Bounds on the lowest ²Σu⁺ and ⁴Πg levels of C₂⁹⁺ at R = 0.2 bohr

Three electrons move in the continuum around fixed nuclei: C(1) and C(2) are a distance R apart, where R = 0.2. In atomic units Ĥ = h₁ + h₂ + h₃ + 1/r₁₂ + 1/r₁₃ + 1/r₂₃, with h = −∇²/2 − 6/r_C(1) − 6/r_C(2). Energies omit the nuclear repulsion, 36/0.2 = 180. The point group is D∞h, of whose rotations about the z axis only multiples of 45° are used to sort the states. In each of the sectors ²Σu⁺ (transforming like z) and ⁴Πg (transforming like xz), the levels are E₀ ≤ E₁ ≤ …, with each multiplet counted once. Enclose E₀.

Bounds are rounded outwards (lower ones and ρ down, upper ones up). Percentage gaps come from the printed numbers.

The simplest bound unites the centres. With the hydrogen-like g_A = −∇²/2 − 12/r_A, h = (1/2)g_C(1) + (1/2)g_C(2), so dropping the repulsion and filling each g's shells gives at least −162 for doublets (1s² 2s) and −108 for quartets (1s 2s 2p). The states of h below −3.7 are counted by the eigenvalues above 1 of its Birman–Schwinger kernel. Expanding that in 1300 Sturmians, with a bound on the rest, shows that eigenvalue number 31 is at most 0.911, so there are only 30: 6×σg + 4×σu + 4×πu + 2×πg + 2×δg + δu + φu. Gaussian orbitals |i⟩ approximate those, and 2×σu + 2×πu + δg + πg + 2×σg more allow for correlation. Bounds on their residuals prove h ≥ Σ eᵢ|i⟩⟨i| − 3.7(1 − P), where P projects on all 42. These are the main ones used below, with their radius about the centre of charge and their e:

orbital | √⟨r²⟩ | e
1σg | 0.207 | −49.044
1σu | 0.388 | −21.191
1πu | 0.493 | −16.755
2σg | 0.659 | −14.699
2σu | 1.0 | −8.798
1πg | 0.93 | −8.068
1δg | 0.95 | −7.864
2πu | 1.2 | −7.631
3σu | 1.9 | −4.818
4σu | 1.6 | −4.522
3πu | 1.6 | −4.516

Without repulsion a configuration has its bare energy, the sum of its e. Bazley's projection restores part of the repulsion: by Cauchy–Schwarz, 1/r₁₂ is at least the operator that is (Q r₁₂ Q)⁻¹ on a set Q of orbital pairs and 0 elsewhere. One use of it is to split Ĥ into pairs, as half the sum of hᵢ + hⱼ + 2/rᵢⱼ. Each term is then above −65.113 (³Σu⁺) as a triplet and −89.118 (¹Σg⁺) as a singlet. That gives (3/4)(−65.113 − 89.118) ≥ −115.674 for doublets, which have on average 3/2 pairs of each kind, and (3/2)(−65.113) ≥ −97.670 for quartets, whose three pairs are all triplets. With the three projected repulsions kept together, a state with an electron outside P is only known to lie above the other two electrons' bound plus that electron's −3.7. That is a ceiling on the bounds, at −93.537 − 3.7 = −97.237 for doublets and −67.634 − 3.7 = −71.334 for quartets. With all pairs in Q, the sectors with the lowest bounds are:

sector | lowest configuration | bare | configurations | E₀ ≥
²Σu⁺ | (1σg)² 1σu | −49.044 − 49.044 − 21.191 = −119.279 | 1310 | −109.198
²Πu | (1σg)² 1πu | −49.044 − 49.044 − 16.755 = −114.843 | 2081 | −105.758
²Σg⁺ | (1σg)² 2σg | −49.044 − 49.044 − 14.699 = −112.787 | 1372 | −104.699
²Πg | (1σg)² 1πg | −49.044 − 49.044 − 8.068 = −106.156 | 1960 | −99.190
²Δg | (1σg)² 1δg | −49.044 − 49.044 − 7.864 = −105.952 | 1591 | −99.066
⁴Πg | 1σg 1σu 1πu | −49.044 − 21.191 − 16.755 = −86.990 | 944 | −80.286
⁴Σu⁺ | 1σg 1σu 2σg | −49.044 − 21.191 − 14.699 = −84.934 | 569 | −79.105
⁴Σg⁻ | 1σg (1πu)² | −49.044 − 16.755 − 16.755 = −82.554 | 499 | −76.421
⁴Πu | 1σg 1πu 2σg | −49.044 − 16.755 − 14.699 = −80.498 | 960 | −75.222
⁴Σg⁺ | 1σg 1σu 2σu | −49.044 − 21.191 − 8.798 = −79.033 | 563 | −74.157

The next bare energies in ²Σu⁺ are (1σg)² 2σu at −106.886, (1σg)² 3σu at −102.906 and (1σg)² 4σu at −102.610. The next bare energies in ⁴Πg are 1σg 1σu 2πu at −77.866, 1σg 1σu 3πu at −74.751 and 1σg 1πu 2σu at −74.597. With Q limited to pairs of the lowest orbitals (30 s in all), the ceiling and the first two levels' bounds are:

orbitals | ²Σu⁺ ceiling | E₀ ≥ | E₁ ≥ | ⁴Πg ceiling | E₀ ≥ | E₁ ≥
2 | −97.969 | −110.661 | −103.068 | −71.670 | −84.726 | −75.602
4 | −97.945 | −110.637 | −103.044 | −71.670 | −81.068 | −75.602
5 | −97.845 | −110.487 | −102.944 | −71.632 | −81.011 | −75.564
7 | −97.831 | −110.336 | −100.759 | −71.573 | −80.939 | −75.505
13 | −97.821 | −110.318 | −100.745 | −71.570 | −80.828 | −73.655
18 | −97.790 | −110.235 | −100.636 | −71.545 | −80.790 | −73.622
30 | −97.775 | −110.216 | −100.620 | −71.541 | −80.759 | −73.560
37 | −97.706 | −109.966 | −100.428 | −71.475 | −80.548 | −73.390
42 | −97.237 | −109.198 | −99.876 | −71.334 | −80.286 | −73.204

For a normalized ψ of K symmetrized correlated Gaussians, λ = ⟨Ĥ⟩ is an upper bound and r = (Ĥ − λ)ψ is the residual. If λ < ρ ≤ E₁, then (Ĥ − E₀)(Ĥ − ρ) ≥ 0, which gives Temple's E₀ ≥ λ − ‖r‖²/(ρ − λ). Even with half its kinetic energy, h is certified to stay above −74. So with T the electrons' kinetic energy and any s > 0, Ĥ + c ≥ (T + s)/2 for c = 222 + s/2. Dividing the product by Ĥ + c discounts the residual's short wavelengths, and gives the weighted bound E₀ ≥ λ − μ(ρ + c)/(ρ − λ) for a certified μ ≥ 2⟨r|(T + s)⁻¹|r⟩. Both norms are rounded up far enough to cover the rounding of λ.

²Σu⁺ has ρ = −99.88, s = 50 and c = 247:

K | λ | ‖r‖² | μ | Temple's bound | weighted bound | seconds
4 | −106.679 | 1550 | 3.26 | −334.7 | −177.221 | 0.4
8 | −108.302 | 922 | 0.756 | −217.8 | −121.509 | 1.2
16 | −108.567 | 647 | 0.292 | −183.1 | −113.513 | 3.0
32 | −108.676 | 341 | 0.0706 | −147.5 | −109.857 | 7.4
64 | −108.702 | 141 | 0.0122 | −124.7 | −108.906 | 21
128 | −108.7061 | 71.3 | 0.00247 | −116.79 | −108.7473 | 72
256 | −108.70687 | 36.1 | 0.000475 | −112.80 | −108.71479 | 280

In the last row ρ − λ = 8.82687, so the weighted bound subtracts 0.000475·147.12/8.82687 ≤ 0.00792.

⁴Πg has ρ = −73.21, s = 50 and c = 247 (its Gaussians also reach ⁴Φg, which Bazley's bound puts above −71.334):

K | λ | ‖r‖² | μ | Temple's bound | weighted bound | seconds
2 | −77.435 | 1090 | 3.83 | −335.5 | −234.978 | 0.3
4 | −79.138 | 891 | 1.60 | −229.5 | −126.045 | 0.8
8 | −79.817 | 553 | 0.578 | −163.6 | −95.021 | 1.6
16 | −80.095 | 334 | 0.174 | −128.7 | −84.488 | 4.9
32 | −80.171 | 190 | 0.0449 | −107.5 | −81.292 | 12
64 | −80.188 | 106 | 0.00875 | −95.4 | −80.406 | 37
128 | −80.1913 | 47.1 | 0.00211 | −86.94 | −80.2439 | 140

In the last row ρ − λ = 6.9813, so the weighted bound subtracts 0.00211·173.79/6.9813 ≤ 0.0526.

Here are the lower bounds together. In brackets is each one's gap to the best upper bound, relative to the ionization energy (the ion's ground energy, from a separate trial function, less this level's upper bound: −93.208 + 108.706 = 15.498 for ²Σu⁺) and the mean electron repulsion (6.551 for ⁴Πg).

method | ²Σu⁺ | ⁴Πg
united centres | −162 (344%) | −108 (424%)
bare | −119.279 (68%) | −86.990 (104%)
pairs | −115.674 (45%) | −97.670 (267%)
Bazley, 42 orbitals | −109.198 (3.2%) | −80.286 (1.4%)
Temple | −112.80 (26%) | −86.94 (103%)
weighted | −108.71479 (0.051%) | −80.2439 (0.80%)
E₀ ∈ | [−108.71479, −108.70687] | [−80.2439, −80.1913]

⁴Πg − ²Σu⁺ is in [28.46297, 28.52349], and the first row whose bound on ⁴Πg proves that order is "united centres". Adding 180 for the centres puts ²Σu⁺ above 71.285, at least 121.632 above separated ground-state C⁴⁺ + C⁵⁺ (at most −(6 − 5/16)² − 18 ≤ −50.347, by a screened 1s² trial function). The lowest doublet is ²Σu⁺, as the same methods give ²Πu ≥ −105.758, ²Σg⁺ ≥ −104.699, ²Πg ≥ −99.190 and at least −99.066 in every other sector. The lowest quartet is ⁴Πg, as the same methods give ⁴Σu⁺ ≥ −79.105, ⁴Σg⁻ ≥ −76.421, ⁴Πu ≥ −75.222 and at least −74.157 in every other sector. The last trial functions have these means, which are not bounds (Σ runs over the electrons or their pairs, and equivalent centres are averaged):

state | kinetic energy | r₁₂ | Σ1/rᵢⱼ | Σ1/r_C(1)
²Σu⁺ | 79.492 | 0.403 | 10.156 | 16.530
⁴Πg | 66.008 | 0.555 | 6.551 | 12.729